Lehmann's and Ritz's bounds from two functions for a quadratic-plus-quartic potential in three dimensions

A particle in three dimensions has H = −∇² + V with V = r⁴/5 + r²/4 (ħ²/2m = 1). E₀ < E₁ < … are its levels among radial states. Enclose E₀ and E₁ with 2 × 2 matrices.

Bounds, including those on roots, are rounded outwards (lower ones down, upper ones up). Percentage gaps come from the rounded numbers as printed.

Here ∇²ψ = ψ″ + 2ψ′/r, with weight r².

The harmonic potential V₀ = 9r²/4 has levels eₙ = (3/2)(4n + 3). Since
  V − V₀ + 5 = r⁴/5 − 2r² + 5 = (1/5)(r² − 5)² ≥ 0
min–max gives E₂ ≥ 33/2 − 5 = 23/2.

Put K = H − 23/2, and take χ₁ = φ = e^(−3r²/4) and χ₂ = r²φ. Then Kχ₁ = (r⁴/5 − 2r² − 7)φ and Kχ₂ = (r⁶/5 − 2r⁴ − r² − 6)φ. Averaging over the normalized φ², ⟨rⁿ⁺²⟩/⟨rⁿ⟩ = (n + 3)/3, so ⟨r²⟩ = 1, ⟨r⁴⟩ = 5/3, ⟨r⁶⟩ = 35/9, ⟨r⁸⟩ = 35/3, ⟨r¹⁰⟩ = 385/9 and ⟨r¹²⟩ = 5005/27. Then
  A₁₁ = (χ₁, Kχ₁) = ⟨r⁴/5 − 2r² − 7⟩ = 1/3 − 2 − 7 = −26/3
  A₁₂ = (χ₁, Kχ₂) = ⟨r⁶/5 − 2r⁴ − r² − 6⟩ = 7/9 − 10/3 − 1 − 6 = −86/9
  A₂₂ = (χ₂, Kχ₂) = ⟨r⁸/5 − 2r⁶ − r⁴ − 6r²⟩ = 7/3 − 70/9 − 5/3 − 6 = −118/9
  B₁₁ = (Kχ₁, Kχ₁) = ⟨r⁸/25 − 4r⁶/5 + 6r⁴/5 + 28r² + 49⟩ = 7/15 − 28/9 + 2 + 28 + 49 = 3436/45
  B₁₂ = (Kχ₁, Kχ₂) = ⟨r¹⁰/25 − 4r⁸/5 + 12r⁶/5 + 74r⁴/5 + 19r² + 42⟩ = 77/45 − 28/3 + 28/3 + 74/3 + 19 + 42 = 3932/45
  B₂₂ = (Kχ₂, Kχ₂) = ⟨r¹²/25 − 4r¹⁰/5 + 18r⁸/5 + 8r⁶/5 + 25r⁴ + 12r² + 36⟩ = 1001/135 − 308/9 + 42 + 56/9 + 125/3 + 12 + 36 = 14996/135
and the overlaps are S = [[1, 1], [1, 5/3]]. A is negative definite, with determinant 1808/81.

Write E = 23/2 − s. Ritz's det(A + sS) = 0 is 27s² − 342s + 904 = 0, with roots of at least 8.90814 and 3.75852. Lehmann's det(B + sA) = 0 is 8475s² − 111600s + 321524 = 0, with roots of at most 8.91046 and 4.25769. The latter is Ritz's method for 1/K on the vectors Kχ, and gives lower bounds on E₀ and E₁, since K has no third negative level.

So 2.58954 ≤ E₀ ≤ 2.59186 and 7.24231 ≤ E₁ ≤ 7.74148, gaps of 0.048% and 10% of the numerical spacing. The uncertified numerical values are 2.590704 and 7.461447.